Sturmian bounds for LiHeH⁵⁺ as a bent triatomic

Nuclei 1–3, of charges 3, 2, 1, are fixed in the xy plane with R₁₂ = 0.6, R₂₃ = 0.9 and an angle of 120° at 2, which the x axis bisects. An electron in ℝ³, at distances r₁, r₂, r₃ from them, has H = −½Δ − 3/r₁ − 2/r₂ − 1/r₃ in atomic units. We enclose its ground energy E.

Bounds are rounded outwards (lower ones down, upper ones up), and the ratios Mv/v up for E's lower bound and down for its upper one. Gaps and percentages of −E come from the printed bounds.

The point group is Cs, and no two sites are equivalent. The table gives the distances Rᵢⱼ, the potential of the other charges Zⱼ, and ⟨H⟩ (rounded up) in each nucleus's own 1s orbital. Distances, overlaps and matrices are shown rounded, but used unrounded.
site | to 1 | to 2 | to 3 | Σ Zⱼ/Rᵢⱼ | 1s energy
1 | 0 | 0.6 | 1.31 | 4.10 | −8.34
2 | 0.6 | 0 | 0.9 | 6.11 | −7.02
3 | 1.31 | 0.9 | 0 | 4.52 | −3.93
Site 1 gives E ≤ −8.34, and merging all 6 units of charge gives E ≥ −18.

In the inner product of −½Δ + k²/2, k/rᵢ = Σₙ Pᵢₙ/n, where Pᵢₙ projects on the n² Sturmians of shell n about site i (hydrogen orbitals, all with exponent k). So H ≥ −k²/2 exactly when K = Σ ZᵢPᵢₙ/n is at most k (Birman–Schwinger). Past shell N, replacing 1/n by 1/(N+1) raises K and gives a lower bound on E, while replacing it by 0 gives an upper bound. As Σₙ Pᵢₙ = 1, either leaves a finite matrix.

For N = 1, K ≤ 3 + ½Σ ZᵢPᵢ₁, and that sum's nonzero eigenvalues are those of Mᵢⱼ = S(Rᵢⱼ)Zⱼ, with the overlap S(R) = (1+kR)e^(−kR). For a positive v, the top one lies between the least and greatest (Mv)ᵢ/vᵢ (Collatz–Wielandt). At k = 4.7, S(0.6) = 0.228, S(0.9) = 0.076 and S(1.31) = 0.015. Here are M and a v:
M | 1 | 2 | 3 | v | Mv/v
1 | 3 | 0.455 | 0.015 | 3 | 3.309
2 | 0.683 | 2 | 0.076 | 2 | 3.063
3 | 0.046 | 0.152 | 1 | 1 | 1.443
So K ≤ 3 + 3.309/2 ≤ 4.7, and E ≥ −11.045.
For the upper bound, K ≥ Σ ZᵢPᵢ₁. At k = 3.5, S(0.6) = 0.380, S(0.9) = 0.178 and S(1.31) = 0.057. Here are M and a v:
M | 1 | 2 | 3 | v | Mv/v
1 | 3 | 0.759 | 0.057 | 3 | 3.506
2 | 1.139 | 2 | 0.178 | 2 | 3.708
3 | 0.172 | 0.356 | 1 | 0 | –
So K reaches 3.506 ≥ 3.5, and E ≤ −6.125.

More shells, with k tuned, give these bounds in interval arithmetic. Only functions invariant under Cs are needed, as the ground state is positive.
N | functions | tail 6/(N+1) | lower | upper | gap/(−E) | time
1 | 3 | 3 | −10.8 | −6.3 | 51% | 10 ms
2 | 12 | 2 | −9.45 | −7.86 | 18% | 10 ms
3 | 30 | 3/2 | −9.12 | −8.41 | 8.0% | 10 ms
4 | 60 | 6/5 | −9.02 | −8.69 | 3.7% | 10 ms
6 | 168 | 6/7 | −8.95 | −8.83 | 1.3% | 30 ms
8 | 360 | 2/3 | −8.927 | −8.872 | 0.62% | 90 ms
12 | 1092 | 6/13 | −8.914 | −8.894 | 0.22% | 1.0 s
14 | 1680 | 2/5 | −8.912 | −8.897 | 0.17% | 2.6 s
From N = 8 to 14 the gap falls like N^−2.3. The upper bound passes site 1's −8.34 by N = 3. An uncertified Ritz calculation in 183 Gaussians gives −8.906.

A cut only misprices the weight beyond it. Here, uncertified, are the N = 14 trial state's weights ⟨Pᵢₙ⟩ in percent, the Gaussians' ⟨1/rᵢ⟩ = −∂E/∂Zᵢ, and the same derivative of the N = 2 lower bound.
site | n=1 | 2 | 3 | 4 | 5 | 6 | n>6 | ⟨1/rᵢ⟩ | at N=2
1 | 78.6 | 16.5 | 3.2 | 0.7 | 0.3 | 0.2 | 0.5 | 2.92 | 3.35
2 | 41.4 | 35.8 | 12.1 | 4.0 | 1.9 | 1.3 | 3.5 | 2.15 | 2.24
3 | 1.2 | 9.1 | 27.1 | 28.5 | 12.1 | 6.8 | 15.2 | 0.887 | 1.26
So ⟨−½Δ⟩ ≈ −8.906 + 3×2.92 + 2×2.15 + 0.887 ≈ 5.0. Cutting only some sites from 8 shells to 2 drops the lower bound from −8.927 to −9.235 for {3} (3.5% of −E), −9.061 for {2} (1.5%) and −8.960 for {1} (0.37%).

Multiplying every length by t, at N = 8, with the nuclear repulsion U ≥ 14.51/t:
t | E | gap/(−E) | E + U at least
0.25 | [−14.495, −14.482] | 0.090% | 43.5
0.5 | [−11.774, −11.750] | 0.20% | 17.2
0.75 | [−10.077, −10.039] | 0.38% | 9.26
1 | [−8.927, −8.872] | 0.62% | 5.58
1.25 | [−8.106, −8.028] | 0.97% | 3.50
1.5 | [−7.51, −7.39] | 1.6% | 2.16
2 | [−6.74, −6.53] | 3.2% | 0.515
E rises with t (Lieb–Simon), so each row's lower bound holds out to the next, starting from −18 at t = 0. That keeps E + U above Li²⁺'s −4.5 for all t ≤ 2.